Choosing N-representability conditions beyond P, Q and G: 11 electrons in 8 orbitals of the radical anion of cyclobutanone with its O–C2 bond stretched to 2.10 Å

C₄H₆O⁻, the radical anion of cyclobutanone (SMILES O=C1CCC1, with its heavy atoms numbered from the left), with its O–C2 bond stretched from 1.30 to 2.10 Å. Bond lengths in Å: C3–H7 1.11. We keep 11 electrons in 8 localized ROHF/6-31G orbitals of the doublet, and freeze the other 28. Filled in the mean field: 1 = s(O), 2 = σ(C3–H7), 3 = σ(O–C2), 4 = p(O), 5 = pz(O). Half filled: 6 = p(C2). Empty: 7 = σ*(O–C2), 8 = σ*(C3–H7).

H = Σ h_pq E_pq + ½ Σ (pq|rs)(E_pq E_rs − δ_qr E_ps), where E_pq = a_p†a_q + b_p†b_q, and a and b annihilate up and down electrons. Our bounds are for this finite model, defined by these rounded integrals, with h_pq = h_qp, (pq|rs) = (qp|rs) = (rs|pq) and all others zero. Repulsion integrals under 10 were replaced by their mean field. All energies are in millihartree.
h11 = −5594, h22 = −2763, h33 = −3953, h44 = −4897, h55 = −4900, h66 = −2854, h77 = −4479, h88 = −1894, h12 = −2, h13 = −180, h16 = 16, h17 = −158, h23 = −10, h24 = 4, h25 = 1, h26 = 39, h27 = −14, h28 = −65, h34 = −2, h36 = 170, h37 = −684, h46 = 190, h67 = 259, h68 = −82, h78 = 27
(11|11) = 789, (11|22) = 153, (11|33) = 402, (11|44) = 738, (11|55) = 741, (11|66) = 235, (11|77) = 620, (11|88) = 153, (22|22) = 669, (22|33) = 215, (22|44) = 156, (22|55) = 156, (22|66) = 252, (22|77) = 191, (22|88) = 624, (33|33) = 550, (33|44) = 396, (33|55) = 395, (33|66) = 433, (33|77) = 489, (33|88) = 218, (44|44) = 752, (44|55) = 680, (44|66) = 240, (44|77) = 581, (44|88) = 156, (55|55) = 757, (55|66) = 237, (55|77) = 582, (55|88) = 156, (66|66) = 525, (66|77) = 342, (66|88) = 259, (77|77) = 610, (77|88) = 193, (88|88) = 629
(13|13) = 34, (14|14) = 148, (15|15) = 149, (17|17) = 106, (26|26) = 10, (28|28) = 155, (34|34) = 13, (35|35) = 12, (36|36) = 54, (37|37) = 151, (45|45) = 37, (47|47) = 28, (57|57) = 28, (67|67) = 26, (68|68) = 12
(11|16) = 14, (11|17) = −20, (11|36) = −40, (11|37) = 184, (11|46) = −48, (11|67) = −60, (11|68) = 12, (22|17) = 12, (22|26) = 39, (22|27) = 14, (22|37) = −33, (22|67) = 16, (22|68) = −36, (33|13) = 24, (33|16) = −10, (33|17) = 51, (33|26) = −23, (33|28) = 18, (33|37) = −68, (33|68) = 33, (44|13) = 12, (44|17) = 11, (44|36) = −36, (44|37) = 160, (44|46) = −48, (44|67) = −52, (44|68) = 12, (55|13) = 12, (55|17) = 10, (55|36) = −37, (55|37) = 161, (55|46) = −41, (55|67) = −53, (55|68) = 12, (66|16) = −10, (66|17) = 31, (66|26) = −32, (66|28) = 28, (66|36) = 47, (66|37) = −108, (66|46) = 22, (66|67) = 26, (66|68) = 38, (77|13) = 19, (77|17) = 34, (77|26) = −16, (77|28) = 14, (77|36) = −29, (77|37) = 79, (77|38) = −10, (77|46) = −22, (77|67) = −32, (77|68) = 23, (88|17) = 13, (88|26) = 35, (88|27) = 12, (88|37) = −35, (88|67) = 16, (88|68) = −35
(13|16) = −10, (13|17) = 59, (14|16) = −15, (14|34) = 11, (14|47) = 11, (15|35) = 10, (15|57) = 11, (16|17) = −18, (26|28) = −18, (28|68) = 20, (34|47) = 16, (35|57) = 17, (36|37) = −21, (36|67) = −15, (37|46) = −25, (37|67) = −36, (37|68) = −12

How cheaply can we bound the energy E of the lowest doublet to within 2? The variational 2-RDM (two-electron reduced density matrix) lower bound, or bootstrap, is a semidefinite program. Its unknowns are the one- and two-body moments (expectation values), and it minimizes ⟨H⟩ under conditions that the true state meets. The moments that it finds, the minimizer, need not be those of any state. They can be taken real, and averaged over spin rotations. For an open shell, averaging over rotations makes the program smaller but the bound weaker. We start with the sum rules ⟨N⟩ = 11, ⟨E_pq N⟩ = 11⟨E_pq⟩ and ⟨S²⟩ = ¾, and with ⟨O†O⟩ ≥ 0 for every O that removes two electrons (the P condition), adds two (Q) or moves one (G). At each step we try further conditions, going on to larger ones, up to a limit, if none gains much. We shortlist them by their results, and from that list keep the cheapest that meets the target, or else the cheapest that gains at least half as much as the best.

For orbital 1, say, α1 = a1†a1, β1 = b1†b1, α1′ = 1 − α1, n1 = E11, m1 = 2 − n1, q1 = n1 − 1, S1 is its spin, and z1 and s1 project on zero and single occupation. A configuration lists the number of electrons in each orbital. The upper bound comes from a truncated configuration-interaction (CI) trial state, here CISD (up to two electrons moved from 22222100), at −25536.46. Its main configurations, with their weights rounded down, are 22222100 91.1%, 22022120 2.8%, 22122110 1.2%, 22212200 1.2%, 22112210 1.2%, 20222102 0.70%. We build several such states with the help of full CI, which is affordable here, and pick one with a small error. Full CI also guides the search, by showing how much is left to gain. Numbers are computed in floating point unless they are called proved. Proved bounds are rounded outwards. Unproved energies and gains can be off by 1 in their last digit, as we round them so that they add up. Working uses the printed numbers, an expectation value given without working uses the unrounded moments, and a 0 may be a small number rounded.

Step 1. P, Q and G give −25551.27, which leaves a gap of 14.81. We show a few of the moments, rounded, in units of 10⁻⁴. We mostly pick ones that differ a lot from the trial state's, or that a test below depends on.
moment | meaning | trial state | minimizer
m4 | holes in p(O) | 299 | 1452
m2n8 | holes in σ(C3–H7) times electrons in σ*(C3–H7) | 291 | 370
n7n8 | electrons in σ*(O–C2) times electrons in σ*(C3–H7) | 1 | 323
q6n7 | excess electrons in p(C2) times electrons in σ*(O–C2) | 49 | 394
S4·S6 | spin correlation of p(O) and p(C2) | −10 | −547
E73 | an electron from σ(O–C2) to σ*(O–C2) | 967 | 1186
E76² | a pair from p(C2) to σ*(O–C2) | −78 | −553
Against the trial state, the minimizer changes the terms of H that move no electrons by +34.1. Among the others, it saves most on moving an electron from σ(O–C2) to σ*(O–C2) (−20.6).

To find the numbered tests, we scan thousands of simple inequalities at the minimizer, and pick a few that it breaks, favouring short ones with a large estimated gain.

(1) X = α2′ + β2′ + α7 − α8 − β8 takes integer values, so X(X − 1) ≥ 0.
⟨½X(X − 1)⟩ = ⟨α8 + β8 + α2′β2′ + α2′α7 + β2′α7 − α2′α8 − β2′α8 − α2′β8 − β2′β8 − α7α8 − α7β8 + α8β8⟩ = 98 + 98 + 93 + 51 + 50 − 93 − 92 − 92 − 93 − 82 − 80 + 95 = −47, which is impossible. The trial state gives 3.1.

(2) An orbital that is empty or doubly occupied acts as a spin ½ (Anderson's pseudospin), which adding a pair flips. W = ¼[(n6 − 1)(n7 − 1) − (E67² + E76²)] is a product of the pseudospins of p(C2) and σ*(O–C2). It is ¼ or −¾ if neither is singly occupied, and otherwise 0. So W ≤ ¼(1 − s6).
⟨¼(1 − s6) − W⟩ = ⟨¼ + ¼ q6 − ¼ s6 − ¼ q6n7 + ½ E76²⟩ = 2500 + ¼(430) − ¼(9270) − ¼(394) + ½(−553) = −85, which is impossible. The trial state gives 84. Mixing in 85/169 ≈ 50% of the trial state would repair it, so alone it can close at most that much of the gap.

Erdahl's T1 condition is ⟨O†O + OO†⟩ ≥ 0 for any sum O of products of three annihilators. The three-body terms cancel. T2 is like T1, but for products of a creator followed by two annihilators. Three sets in braces give the orbitals for each of O's three factors. We can ask that a few orbitals have a positive reduced density matrix, with only the electron numbers and spins that the other orbitals can complete. Its higher moments are new unknowns, shared with any other condition on those orbitals. Three-positivity is ⟨O†O⟩ ≥ 0 for every O with terms of degree one and three, with the three-body moments as new unknowns.
A condition's cost is its number of Lagrange multipliers: one for an equation or inequality, and r(r + 1)/2 for each spin block with r rows, which makes 6304 for P, Q and G. Its least eigenvalue is that of its matrix at the current minimizer, in the moments' units, with a row for each distinct product of operators. Its gain is the rise in the bound when we add it and solve again. A density matrix has a row for each allowed state. Higher moments are chosen to make the least eigenvalue as large as possible, even where kept conditions share them.
To search for good orbitals for a type of condition, we estimate the gains of many choices, solve with up to three of the most promising, and list the best. Other candidates may just take the orbitals of a numbered test. In all we solve with 12 conditions, and list 8.
condition | cost | least eigenvalue | gain
(2) alone | 1 | – | 0.07
density matrix of {2,7,8} | 104 | −2.7 | 0.47
(1) for every choice of orbitals | 168 | – | 0.13
density matrices of {3,4,6}, {3,6,7} and {4,6,7} | 312 | −20 | 6.10
T2 on {3,6,7}†{3,4}{6,7} | 378 | −89 | 0.86
density matrix of {3,4,6,7} | 847 | −10 | 7.50
three-positivity on {3,6,7} | 1094 | −123 | 4.73
T1 on {3,6,7}{2,3,4,6}{3,6,7,8} | 1217 | −217 | 2.61
We keep the density matrices of {3,4,6}, {3,6,7} and {4,6,7}, and the gap falls to 8.71.

Step 2.
moment | meaning | trial state | minimizer
m4 | holes in p(O) | 299 | 968
m3n8 | holes in σ(O–C2) times electrons in σ*(C3–H7) | 2 | 249
S4·S6 | spin correlation of p(O) and p(C2) | −10 | −264
S6·S8 | spin correlation of p(C2) and σ*(C3–H7) | 0 | −55
E73 | an electron from σ(O–C2) to σ*(O–C2) | 967 | 1150

(3) X = α2′ + β2′ + α3′ − α8 − β8 takes integer values, so X(X − 1) ≥ 0.
⟨½X(X − 1)⟩ = ⟨α8 + β8 + α2′β2′ + α2′α3′ + β2′α3′ − α2′α8 − β2′α8 − α2′β8 − β2′β8 − α3′α8 − α3′β8 + α8β8⟩ = 110 + 110 + 102 + 19 + 17 − 100 − 100 − 100 − 100 − 63 − 61 + 107 = −59, which is impossible. The trial state gives 2.9.

(4) Let T = S2 + S6 + S8, the spin of σ(C3–H7), p(C2) and σ*(C3–H7), and X = s6 − s2 − s8. If just 6 is singly occupied, X = 1 and a spin is left over, so T² ≥ ¾. Otherwise X ≤ 0. So T² ≥ ¾X.
⟨T² − ¾X⟩ = ⟨(3/2) s2 + (3/2) s8 + 2 S2·S6 + 2 S2·S8 + 2 S6·S8⟩ = (3/2)(5) + (3/2)(6) + 2(−36) + 2(0) + 2(−55) = −165.5, which is impossible. The trial state gives 8.7.

We solve with 14 conditions, and list 10.
condition | cost | least eigenvalue | gain
(3) alone | 1 | – | 0.46
T1 on {8}{2,3}{2,6} | 34 | −42 | 1.74
density matrix of {2,6,8} | 104 | −2.6 | 0.69
(3) for every choice of orbitals | 168 | – | 0.75
(4) for every choice of orbitals | 168 | – | 0.21
density matrices of {2,6,8}, {2,7,8}, {3,6,8} and {6,7,8} | 416 | −4.9 | 2.44
density matrix of {3,4,6,7} | 847 | −3.6 | 1.40
density matrix of {2,6,7,8} | 847 | −1.8 | 3.09
three-positivity on {2,7,8} | 1094 | −37 | 1.25
T2 on {2,3,6,7,8}†{8}{2,3,6,7,8} | 1245 | −58 | 1.51
We keep T1 on {8}{2,3}{2,6}, and the gap falls to 6.97.

Step 3.
moment | meaning | trial state | minimizer
m4 | holes in p(O) | 299 | 929
m2n8 | holes in σ(C3–H7) times electrons in σ*(C3–H7) | 291 | 382
n7n8 | electrons in σ*(O–C2) times electrons in σ*(C3–H7) | 1 | 306
S4·S6 | spin correlation of p(O) and p(C2) | −10 | −229
E73 | an electron from σ(O–C2) to σ*(O–C2) | 967 | 1180

(5) X = α2′ + β7 − α8 takes integer values, so X(X − 1) ≥ 0.
⟨½X(X − 1)⟩ = ⟨α8 + α2′β7 − α2′α8 − β7α8⟩ = 119 + 48 − 96 − 93 = −22, which is impossible. The trial state gives 1.5.

(6) This tests the amplitude for moving an electron from p(C2) to σ*(C3–H7) with the T1 operators u = a2a6b8, v = a2a8b8 and w = a2b6a7, writing (u,v) for ⟨u†v + vu†⟩.
(u,u) = ⟨α2α6β8 + α2′α6′β8′⟩ = ⟨α2′ − α2′α6 − α2′β8 + α6β8⟩ = 98 − 53 − 96 + 51 = 0
(v,v) = ⟨α2α8β8 + α2′α8′β8′⟩ = ⟨α2′ − α2′α8 − α2′β8 + α8β8⟩ = 98 − 96 − 96 + 99 = 5
(w,w) = ⟨α2β6α7 + α2′β6′α7′⟩ = ⟨α2′ − α2′β6 − α2′α7 + β6α7⟩ = 98 − 53 − 44 + 472 = 473
(u,v) = ⟨−a8†a6α2′ + a8†a6β8⟩ = −(−9) + 2 = 11
(u,w) = ⟨−a6†b8†b6a7⟩ = −53
(v,w) = ⟨−a8†b8†b6a7⟩ = −3
For O = 13u − 7v + w, (O,O) = 169(0) + 49(5) + 473 − 182(11) + 26(−53) − 14(−3) = −2620, which is impossible. The trial state gives 477. So alone it can close at most 2620/3097 ≈ 85% of the gap.

We solve with 11 conditions, and list 8.
condition | cost | least eigenvalue | gain
(6) alone | 1 | – | 0.20
(5) alone | 1 | – | 0.06
density matrix of {2,4,6} | 104 | −3.3 | 0.25
(5) for every choice of orbitals | 168 | – | 0.06
T1 on {2,8}{2,6,7}{3,6,8} | 396 | −41 | 1.18
density matrices of {2,4,6}, {2,7,8}, {3,7,8} and {6,7,8} | 416 | −3.5 | 0.92
density matrix of {2,6,7,8} | 847 | −1.5 | 1.63
T2 on {3,4,6,7}†{2,6}{2,7,8} | 1200 | −53 | 0.77
We keep T1 on {2,8}{2,6,7}{3,6,8}, and the gap falls to 5.79.

Step 4.
moment | meaning | trial state | minimizer
m4 | holes in p(O) | 299 | 833
m2n8 | holes in σ(C3–H7) times electrons in σ*(C3–H7) | 291 | 368
S4·S6 | spin correlation of p(O) and p(C2) | −10 | −183
E73 | an electron from σ(O–C2) to σ*(O–C2) | 967 | 1167
E64n8 | an electron from p(O) to p(C2), times electrons in σ*(C3–H7) | 0 | 51
Against the trial state, the minimizer changes the terms of H that move no electrons by +23.4. Among the others, it saves most on moving an electron from σ(O–C2) to σ*(O–C2) (−12.5), then a pair from σ(C3–H7) to σ*(C3–H7) (−3.8).

(7) This tests the amplitude for moving an electron from p(O) to p(C2) with the T1 operators u = a2a6a8 and v = a2a4a8.
(u,u) = ⟨α2α6α8 + α2′α6′α8′⟩ = ⟨α2′ − α2′α6 − α2′α8 + α6α8⟩ = 95 − 51 − 92 + 49 = 1
(v,v) = ⟨α2α4α8 + α2′α4′α8′⟩ = ⟨α8 + α2′α4′ − α2′α8 − α4′α8⟩ = 115 + 6 − 92 − 24 = 5
(u,v) = ⟨−a6†a4α2′ + a6†a4α8⟩ = −0 + 14 = 14
For O = 4u − 3v, (O,O) = 16(1) + 9(5) − 24(14) = −275, which is impossible. The trial state gives 18.7.

T2′ extends T2 by letting each of its two squares add its own single annihilators, on any of the same orbitals, to O. Braces limit O to some orbitals.
We solve with 17 conditions, and list 11.
condition | cost | least eigenvalue | gain
(7) with any coefficients | 3 | −11 | 0.03
T1 on {2,6}{6,8}{3,4,6,7} | 380 | −28 | 0.21
density matrices of {1,3,7}, {2,3,4}, {2,4,6} and {2,7,8} | 416 | −2.0 | 0.40
density matrix of {3,4,6,7} | 847 | −3.3 | 0.99
density matrix of {2,4,6,8} | 847 | −0.71 | 0.35
density matrix of {2,6,7,8} | 847 | −0.81 | 0.71
T2 on {2,3,4,6,7}†{2}{3,4,6,8} | 1030 | −28 | 0.37
three-positivity on {1,3,7} | 1094 | −5.4 | 0.12
density matrices of {3,4,6,7} and {3,6,7,8} | 1694 | −3.3 | 1.92
T2′ on {2,3,4,6,7,8}†{2}{2,3,4,6,8} | 2511 | −29 | 0.46
T1 on {2,3,4,6,7,8} | 2695 | −74 | 0.66
We keep the density matrix of {3,4,6,7}, and the gap falls to 4.80.

Step 5. The unit is now 10⁻⁵.
moment | meaning | trial state | minimizer
m4 | holes in p(O) | 2987 | 5879
m2m4 | holes in σ(C3–H7) times holes in p(O) | 2 | 727
m2n8 | holes in σ(C3–H7) times electrons in σ*(C3–H7) | 2909 | 3632
n7n8 | electrons in σ*(O–C2) times electrons in σ*(C3–H7) | 13 | 3130
E73 | an electron from σ(O–C2) to σ*(O–C2) | 9667 | 11200

(8) X = α4′ + α8 + β8 − α2′ − β2′ takes integer values, so X(X − 1) ≥ 0.
⟨½X(X − 1)⟩ = ⟨α2′ + β2′ + α2′β2′ − α2′α4′ − β2′α4′ − α2′α8 − β2′α8 − α2′β8 − β2′β8 + α4′α8 + α4′β8 + α8β8⟩ = 933 + 933 + 886 − 97 − 266 − 909 − 907 − 907 − 909 + 149 + 97 + 919 = −78, which is impossible. The trial state gives 23.2.

We solve with 15 conditions, and list 10.
condition | cost | least eigenvalue | gain
density matrix of {2,4,8} | 104 | −9.5 | 0.06
(8) for every choice of orbitals | 168 | – | 0.03
density matrices of {1,3,7}, {2,3,4}, {2,4,6} and {2,4,8} | 416 | −15 | 0.19
T1 on {3,7,8}{4,6,7}{3,4,6,8} | 721 | −620 | 0.09
density matrix of {3,6,7,8} | 847 | −18 | 0.93
T1 on {2,3,6}{1,3,4,7,8}{1,2,3,4,6,7} | 4324 | −631 | 0.34
T2′ on {3,6,7,8}†{2,3,6,7}{2,3,6,7,8} | 6491 | −509 | 0.70
T1 on {1,2,3,4,6,7,8} | 6958 | −687 | 0.43
all of T1 | 15792 | −690 | 0.49
T2′ on {2,3,4,6,7,8}†{2,3,6,8}{4,6,7,8} | 19371 | −1161 | 1.09
We keep the density matrix of {3,6,7,8}, and the gap falls to 3.87.

Step 6. The unit is now 10⁻⁴.
moment | meaning | trial state | minimizer
m4 | holes in p(O) | 299 | 523
n7 | electrons in σ*(O–C2) | 1070 | 1327
z2 | σ(C3–H7) empty | 73 | 86
S2·S4 | spin correlation of σ(C3–H7) and p(O) | 0 | −20
E73 | an electron from σ(O–C2) to σ*(O–C2) | 967 | 1099

(9) W = 2 S2·S4 + S2·S6 vanishes unless σ(C3–H7) has an unpaired electron. If only orbital 4 has one too, W ≥ −3/2, and if only 6 has, W ≥ −¾. If both have, W is ¾ in the quartet and −¾ ± ½√3 in the doublets. So, rounding down, W ≥ −(13/8) s2.
⟨(13/8) s2 + 2 S2·S4 + S2·S6⟩ = (13/8)(8) + 2(−20) + (−1) = −28, which is impossible. The trial state gives 4.1.

Doublet or quartet limits O to that spin.
We solve with 9 conditions, and list 8.
condition | cost | least eigenvalue | gain
(9) alone | 1 | – | 0.00
density matrix of {2,4,6} | 104 | −1.4 | 0.12
density matrix of {2,3,6,7} | 847 | −0.86 | 0.49
quartet T2 on {1,2,3,7}†{1,3,4,5,6,7,8}{2,3,4,5,6,7,8} | 6328 | −20 | 0.23
T2 on {1,2,3,7,8}†{2,3,4}{2,6,7,8} | 8210 | −20 | 0.31
all of T1 | 15792 | −18 | 0.28
T2′ on {2,3,4,6,7,8}†{2,3,6,8}{4,6,7,8} | 19371 | −56 | 0.58
T2′ on {1,2,3,6,7,8} | 30201 | −41 | 1.26
We keep T2′ on {1,2,3,6,7,8}, and the gap falls to 2.61.

Step 7.
moment | meaning | trial state | minimizer
m4 | holes in p(O) | 299 | 478
q6 | excess electrons in p(C2) | 225 | 353
s6 | p(C2) singly occupied | 9684 | 9538
E73 | an electron from σ(O–C2) to σ*(O–C2) | 967 | 1100
E82² | a pair from σ(C3–H7) to σ*(C3–H7) | −1604 | −1791
Against the trial state, the minimizer changes the terms of H that move no electrons by +11.58. Among the others, it saves most on moving an electron from σ(O–C2) to σ*(O–C2) (−5.51), then a pair from σ(C3–H7) to σ*(C3–H7) (−2.90).

We solve with 5 conditions, and list 4.
condition | cost | least eigenvalue | gain
density matrix of {1,3,4,7} | 847 | −0.04 | 0.06
T2′ on {2,3,4,6,7,8}†{2,3,6,8}{4,6,7,8} | 19371 | −23 | 0.07
three-positivity on {1,3,4,6,7} | 21330 | −6.0 | 0.25
T2 on {1,2,3,4,6,7,8}†{1,2,4,6,7}{2,3,6,7,8} | 50239 | −17 | 0.05
The last addition has cut the gain of T2′ on {2,3,4,6,7,8}†{2,3,6,8}{4,6,7,8} from 0.58 to 0.07. We keep three-positivity on {1,3,4,6,7}, and the gap falls to 2.36.

In one more step we solve with 3 conditions, but the one that we would keep narrows the gap by only 2%. We stop without it.

These seven additions cost 53967, and fall short of the target. Leaving out each addition in turn would lose 0.00, 0.00, 0.04, 0.07, 0.27, 0.91 and 0.25. For comparison, P, Q and G would leave 11.43 with all of T1 at a cost of 15792, or 3.63 with all of T2′ at a cost of 164856.

For the member of the multiplet with Sz = S, which S₊ annihilates, instead of the average over rotations, P, Q and G alone would cost 18200 and leave an energy gap of 9.39.

For the conditions that we kept, the Lagrange multipliers write H as a constant plus terms with nonnegative expectation values (a sum-of-squares certificate, too long to print). Rounding them and the trial state, checking in exact arithmetic and rounding the result outwards proves −25538.82 ≤ E ≤ −25536.45.
Evaluating the certificate in the trial state shows where the remaining gap is, rounded so as to add up: 0.14 in P, 0.31 in Q, 0.49 in G, 0.01 in T1 on {2,8}{2,6,7}{3,6,8}, 0.14 in the density matrix of {3,4,6,7}, 0.19 in the density matrix of {3,6,7,8}, 0.91 in T2′ on {1,2,3,6,7,8} and 0.17 in three-positivity on {1,3,4,6,7}. The other conditions have under 0.01 each. Full CI gives −25538.21, so 1.75 of the gap is the trial state's own error.